CH⁶⁺ at a bond length of 5, lowest δ state: bounding the mean distance from the nucleus of charge 1 from both sides by a moment bootstrap

An electron moves around two fixed nuclei on the z axis: A, of charge 6, at z = −2.5, and B, of charge 1, at z = 2.5. Its distances are a from A and b from B. E is the lowest level with angular momentum 2 about the z axis. In atomic units, without the constant Coulomb energy between A and B,
  H = −∇²/2 + V, with V = −6/a − 1/b.
Take it as known from a trial state that E ≤ −2.19298. The trial state's other means are not bounds, however. The task is to bound the mean distance from the nucleus of charge 1 in the exact state, without a basis set.

The configurations are |a − b| ≤ 5 ≤ a + b. Let c = (a² + b² − 25)/(2ab), the cosine of the angle between the directions to A and B. The lowest state is unique and has no nodes beyond those that its symmetry forces, so it is χ times a function of a and b, where χ = (x + iy)². As ∇²χ = 0, ∇²(χf) = χΔf, where Δf = ∇²f + 2∇χ·∇f/χ. Then
  |∇a|² = 1, |∇b|² = 1, ∇a·∇b = c, Δa = 6/a, Δb = 6/b.
The quantity to bound is the mean of O = b. In the trial state, which comes from a large variational calculation, this mean is about 5.256 (computed).

Let ψ be the lowest state, ⟨X⟩ the mean of X with weight |ψ|², and g = ∇ ln(ψ/χ). For any function f, ⟨f(H − E)⟩ = 0, which after integrating by parts reads
  ⟨f|g|²/2 + f(V − E) − Δf/4⟩ = 0.
For any vector field Y, integrating by parts gives
  ⟨Y·g + div Y/2⟩ = 0,
where div includes the weight |χ|², so that div(h∇v) = ∇h·∇v + hΔv. Here Y and ∇f must stay bounded near the charges, have no jumps, and grow at most like a power, so that no boundary term is left. The bootstrap keeps a few of these identities, forgets that they come from a wave function, and allows any probability distribution of the configuration and of g that satisfies them. The bound is the most extreme mean of any allowed distribution. An identity that this distribution already satisfies can't improve it alone. One that it violates may not either, if other distributions tie with it. To prove a bound, add the identities with multipliers, so that f and Y become sums. Completing the square in g gives
  ⟨f(V − E) − Δf/4 + div Y/2 − |Y|²/(2f)⟩ ≤ 0, provided that f ≥ 0.
As f ≥ 0, this stays true with E raised to −2.19298. Call the function in these brackets U. Then if O + U ≥ C everywhere, ⟨O⟩ ≥ C, and if O − U ≤ C everywhere, ⟨O⟩ ≤ C. “Proved” means that this was verified rigorously for all configurations by Bernstein subdivision. Proved bounds are rounded outwards. Limits are for ε → 0⁺, and a vanishing probability can still add to a mean that is large there. The distributions are rounded, so they meet even the kept identities only to within about 3% of their terms.

Each round scans a list of 28 simple identities (27 for the upper bound) for single additions, taking each f with its matching Y. It also looks for groups, by adding all the identities up to some degree and, if they gain, dropping the least useful in turn. It sets aside additions that gain too little, are numerically doubtful, or would bring more than 6 new identities or 14 in all. Of the rest it keeps the one with the largest estimate of ln(old gap/new gap)/(n + 1), even if another has a better bound. Here n is the number of identities added, and the gap is to the trial state's mean of O. Any other additions shown are picked afterwards, and only if their bounds are worse and don't nearly tie. The tests on the distributions also come afterwards, and play no part in the choice.

First the lower bound. Start with (1), (2) and (3):
  (1) f = 1: ⟨|g|²⟩/2 − 6⟨1/a⟩ − ⟨1/b⟩ − E = 0.
  (2) Y = ∇a: ⟨∇a·g⟩ + 3⟨1/a⟩ = 0.
  (3) Y = ∇b: ⟨∇b·g⟩ + 3⟨1/b⟩ = 0.
With f = 0.3 and Y = 0.6∇a + 0.4∇b, ⟨O⟩ ≥ 0.8 is proved.
The allowed distribution with the smallest ⟨O⟩ is about this one (computed), which no wave function has:
  probability 1 at a = 5.9, b = 0.9 (on the axis, on the side of B), with g = −2∇a − 1.33∇b
  probability 0.95ε at a = ε, b = 5 + ε (at A), with g = −2∇a − 1.33∇b

Round 1. Some of the candidate identities, tested on this distribution with E = −2.19298:
  (4) f = a²: ⟨a²|g|²⟩/2 − 7/2 − ⟨a²/b⟩ − 6⟨a⟩ − E⟨a²⟩ = 0.
    Here the left side is 193 − 4 − 39 − 35 + 76 ≈ 191.
  (5) Y = a²∇a: ⟨a²∇a·g⟩ + 4⟨a⟩ = 0.
    Here the left side is −116 + 24 ≈ −92.
  (6) Y = a²∇b: ⟨a²∇b·g⟩ + 3⟨a²/b⟩ + ⟨ac⟩ = 0.
    Here the left side is −116 + 116 + 6 ≈ 6.
  (7) f = a: ⟨a|g|²⟩/2 − 3⟨1/a⟩/2 − 6 − ⟨a/b⟩ − E⟨a⟩ = 0.
    Here the left side is 32.7 − 1.7 − 6.0 − 6.6 + 12.9 ≈ 31.3.
  (8) Y = a∇a: ⟨a∇a·g⟩ + 7/2 = 0.
    Here the left side is −19.6 + 3.5 ≈ −16.1.
  (9) Y = a∇b: ⟨a∇b·g⟩ + 3⟨a/b⟩ + ⟨c⟩/2 = 0.
    Here the left side is −19.6 + 19.7 + 0.5 ≈ 0.6.
  (10) f = a²b: ⟨a²b|g|²⟩/2 − 3⟨a²/b⟩/2 − 7⟨b⟩/2 − ⟨a²⟩ − 6⟨ab⟩ − ⟨ac⟩ − E⟨a²b⟩ = 0.
    Here the left side is 174 − 58 − 3 − 35 − 32 − 6 + 69 ≈ 109.
  (11) Y = a²b∇a: ⟨a²b∇a·g⟩ + 4⟨ab⟩ + ⟨a²c⟩/2 = 0.
    Here the left side is −104 + 21 + 17 ≈ −66.
  (12) Y = a²b∇b: ⟨a²b∇b·g⟩ + 7⟨a²⟩/2 + ⟨abc⟩ = 0.
    Here the left side is −104 + 122 + 5 ≈ 23.
  (13) f = b: ⟨b|g|²⟩/2 − 3⟨1/b⟩/2 − 1 − 6⟨b/a⟩ − E⟨b⟩ = 0.
    Here the left side is 5.0 − 1.7 − 1.0 − 29.4 + 2.0 ≈ −25.1.
  (14) Y = b∇a: ⟨b∇a·g⟩ + 3⟨b/a⟩ + ⟨c⟩/2 = 0.
    Here the left side is −3.0 + 14.7 + 0.5 ≈ 12.2.
  (15) Y = b∇b: ⟨b∇b·g⟩ + 7/2 = 0.
    Here the left side is −3.00 + 3.50 ≈ 0.50.
Adding identities to those kept so far would give (computed):
  (4), (5) and (6): ⟨O⟩ ≥ 5.0
  (7), (8) and (9): ⟨O⟩ ≥ 4.8
  (10), (11) and (12): ⟨O⟩ ≥ 3.9
  (13), (14) and (15): ⟨O⟩ ≥ 4.1
Keep (4), (5) and (6). Leaving one of them out would give, for example (computed):
  (4) and (5) alone: ⟨O⟩ ≥ 3.8
With f = 7.36 + 0.005a² and Y = (15 − 0.14a²)∇a + (0.7 + 0.15a²)∇b, ⟨O⟩ ≥ 4.96 is proved.
The allowed distribution with the smallest ⟨O⟩ is about this one (computed), which no wave function has:
  probability 0.72997 at a = 1.79, b = 4.58 (on the side of A), with g = −1.97∇a − 0.16∇b
  probability 0.27 at a = 1.03, b = 6.03 (on the axis, on the side of A), with g = −2.02∇a − 0.12∇b
  probability 0.00003 at a = 50, b = 50 (in the midplane), with g = 16.9∇a − 18.9∇b
  probability 0.47ε² at a = 1/ε + 5, b = 1/ε (far away, on the axis, on the side of B), with g = 28∇a − 30∇b

Round 2. Some of the candidate identities, tested on this distribution with E = −2.19298:
  (14) as above.
    Here the left side is −10.0 + 10.3 + 0.1 ≈ 0.4.
  (9) as above.
    Here the left side is −0.679 + 0.994 + 0.117 ≈ 0.432.
  (8) as above.
    Here the left side is −3.16 + 3.50 ≈ 0.34.
  (15) as above.
    Here the left side is −3.69 + 3.50 ≈ −0.19.
Adding identities to those kept so far would give (computed):
  (14): ⟨O⟩ ≥ 5.137
  (9): ⟨O⟩ ≥ 5.071
  (8): ⟨O⟩ ≥ 5.057
  (15): no gain (meaning under about 1% of what is left to gain)
Keep (14). With f = 7.52 + 0.002a² and Y = (12.8 + 0.45b − 0.07a²)∇a + (0.94 + 0.07a²)∇b, ⟨O⟩ ≥ 5.135 is proved.
The allowed distribution with the smallest ⟨O⟩ is about this one (computed), which no wave function has:
  probability 0.971 at a = 1.49, b = 5.1 (on the side of A), with g = −1.99∇a − 0.15∇b
  probability 0.016 at a = 6, b = 11 (on the axis, on the side of A), with g = −2.01∇a − 0.46∇b
  probability 0.013 at a = 5.95, b = 0.95 (on the axis, on the side of B), with g = −1.42∇a − 0.45∇b
  probability 0.061ε² at a = 1/ε + 5, b = 1/ε (far away, on the axis, on the side of B), with g = 35∇a − 35∇b
  probability 0.016ε at a = ε, b = 5 + ε (at A), with g = −2∇a − 0.13∇b

Round 3. Some of the candidate identities, tested on this distribution with E = −2.19298:
  (10) as above.
    Here the left side tends to +∞.
  (11) as above.
    Here the left side is −38.7 + 34.3 + 0.8 ≈ −3.6.
  (12) as above.
    Here the left side is −22.8 + 11.4 + 2.8 ≈ −8.6.
  (7) as above.
    Here the left side is 3.40 − 1.01 − 6.00 − 0.37 + 3.55 ≈ −0.43.
  (8) as above.
    Here the left side is −3.31 + 3.50 ≈ 0.19.
  (9) as above.
    Here the left side is −1.21 + 1.12 + 0.12 ≈ 0.03.
Adding identities to those kept so far would give (computed):
  (10), (11) and (12): ⟨O⟩ ≥ 5.202
  (7), (8) and (9): ⟨O⟩ ≥ 5.166
  (8): ⟨O⟩ ≥ 5.141
Keep (10), (11) and (12). Leaving one of them out would give, for example (computed):
  (10) and (12) alone: ⟨O⟩ ≥ 5.147
  (10) and (11) alone: ⟨O⟩ ≥ 5.167
With f = 25.297 − 0.29a² + 0.082a²b and Y = (45.6 + b − 0.79a² + 0.2a²b)∇a + (1.61 + 0.22a² − 0.03a²b)∇b, ⟨O⟩ ≥ 5.199 is proved.
The allowed distribution with the smallest ⟨O⟩ is left out, because once rounded it would make an addition that gains look useless.

Round 4. Adding identities to those kept so far would give (computed):
  (9) and (13): ⟨O⟩ ≥ 5.237
  (15): ⟨O⟩ ≥ 5.206
  (13) and (15): ⟨O⟩ ≥ 5.229
Keep (9) and (13). Leaving one of them out would give, for example (computed):
  (9) alone: ⟨O⟩ ≥ 5.210
  (13) alone: ⟨O⟩ ≥ 5.229
With f = 23.558 − 2.3b − 0.3182a² + 0.0707a²b and Y = (44.67 − 4.11b − 0.82a² + 0.17a²b)∇a + (−0.313 + 0.25a + 0.16a² − 0.022a²b)∇b, ⟨O⟩ ≥ 5.2361 is proved.

Now the upper bound. Start with (1), (2) and (3).
No bound is found with these alone, so the search first adds (16), (17) and (18):
  (16) f = b²: ⟨b²|g|²⟩/2 − 7/2 − 6⟨b²/a⟩ − ⟨b⟩ − E⟨b²⟩ = 0.
  (17) Y = b²∇a: ⟨b²∇a·g⟩ + 3⟨b²/a⟩ + ⟨bc⟩ = 0.
  (18) Y = b²∇b: ⟨b²∇b·g⟩ + 4⟨b⟩ = 0.
With f = 0.15 + 0.222b² and Y = (1.19 + 0.412b²)∇a + (0.05 + 0.017b²)∇b, ⟨O⟩ ≤ 5.308 is proved.
The allowed distribution with the largest ⟨O⟩ is about this one (computed), which no wave function has:
  probability 0.852 at a = 1.61, b = 5.41 (on the side of A), with g = −1.99∇a − 0.082∇b
  probability 0.11 at a = 0.9, b = 4.1 (between A and B, on the side of A), with g = −2.09∇a − 0.086∇b
  probability 0.038 at a = 1.4, b = 6.4 (on the axis, on the side of A), with g = −1.95∇a − 0.081∇b
  probability 0.0083ε at a = 5 + ε, b = ε (at B), with g = −7.93∇a − 0.33∇b

Round 1. Some of the candidate identities, tested on this distribution with E = −2.19298:
  (13) as above.
    Here the left side is 10.8 − 0.3 − 1.0 − 21.2 + 11.6 ≈ −0.1.
  (14) as above.
    Here the left side is −10.7 + 10.6 + 0.1 ≈ 0.0.
  (7) as above.
    Here the left side is 3.12 − 1.02 − 6.00 − 0.33 + 3.34 ≈ −0.89.
  (15) as above.
    Here the left side is −3.58 + 3.50 ≈ −0.08.
  (19) Y = ab∇a: ⟨ab∇a·g⟩ + 7⟨b⟩/2 + ⟨ac⟩/2 = 0.
    Here the left side is −16.5 + 18.6 + 0.2 ≈ 2.3.
  (8) as above.
    Here the left side is −3.08 + 3.50 ≈ 0.42.
  (9) as above.
    Here the left side is −1.10 + 0.98 + 0.13 ≈ 0.01.
Adding identities to those kept so far would give (computed):
  (7), (13), (14) and (15): ⟨O⟩ ≤ 5.272
  (15): ⟨O⟩ ≤ 5.299
  (19): ⟨O⟩ ≤ 5.289
  (8): ⟨O⟩ ≤ 5.292
  (7), (8) and (9): ⟨O⟩ ≤ 5.286
Keep (7), (13), (14) and (15). Leaving one of them out would give, for example (computed):
  (7), (13) and (14) alone: ⟨O⟩ ≤ 5.291
  (13), (14) and (15) alone: ⟨O⟩ ≤ 5.285
With f = 0.5835 − 0.019a + 2b + 0.0033b² and Y = (1.83 + 4b − 0.02b²)∇a + (1.306 − 0.24b + 0.017b²)∇b, ⟨O⟩ ≤ 5.2724 is proved.
The allowed distribution with the largest ⟨O⟩ is left out, because once rounded it would make an addition that gains look useless.

Round 2. Some of the candidate identities:
  (20) f = b³: ⟨b³|g|²⟩/2 − 6⟨b⟩ − 6⟨b³/a⟩ − ⟨b²⟩ − E⟨b³⟩ = 0.
  (21) Y = b³∇a: ⟨b³∇a·g⟩ + 3⟨b³/a⟩ + 3⟨b²c⟩/2 = 0.
  (22) Y = b³∇b: ⟨b³∇b·g⟩ + 9⟨b²⟩/2 = 0.
  (23) Y = ab∇b: ⟨ab∇b·g⟩ + 7⟨a⟩/2 + ⟨bc⟩/2 = 0.
Adding identities to those kept so far would give (computed):
  (20), (21) and (22): ⟨O⟩ ≤ 5.2612
  (8): ⟨O⟩ ≤ 5.2705
  (23): no gain
  (6): no gain
Keep (20), (21) and (22). Leaving one of them out would give, for example (computed):
  (20) and (21) alone: ⟨O⟩ ≤ 5.2631
  (20) and (22) alone: ⟨O⟩ ≤ 5.2717
With f = 0.0801 − 0.016a + 4.157b − 0.42733b² + 0.02746b³ and Y = (0.074 + 8.7b − 0.954b² + 0.06b³)∇a + (2.5513 − 0.77b + 0.0875b² − 0.0025b³)∇b, ⟨O⟩ ≤ 5.2615 is proved.

Round 3. Some of the candidate identities:
  (24) Y = a³∇a: ⟨a³∇a·g⟩ + 9⟨a²⟩/2 = 0.
  (25) f = ab: ⟨ab|g|²⟩/2 − 3⟨a/b⟩/2 − 3⟨b/a⟩/2 − ⟨a⟩ − 6⟨b⟩ − ⟨c⟩/2 − E⟨ab⟩ = 0.
Adding identities to those kept so far would give (computed):
  (19): ⟨O⟩ ≤ 5.2612
  (9): ⟨O⟩ ≤ 5.2598
  (8): ⟨O⟩ ≤ 5.2600
  (24): ⟨O⟩ ≤ 5.2595
  (19), (23) and (25): ⟨O⟩ ≤ 5.2596
Keep (24). With f = 0.0824 − 0.016a + 5.438b − 0.82259b² + 0.06103b³ and Y = (−0.375 + 11.5b − 1.7884b² − 0.00034a³ + 0.13b³)∇a + (3.3486 − 1.2b + 0.137b² − 0.002b³)∇b, ⟨O⟩ ≤ 5.2597 is proved.

Together, 5.2361 ≤ ⟨O⟩ ≤ 5.2597.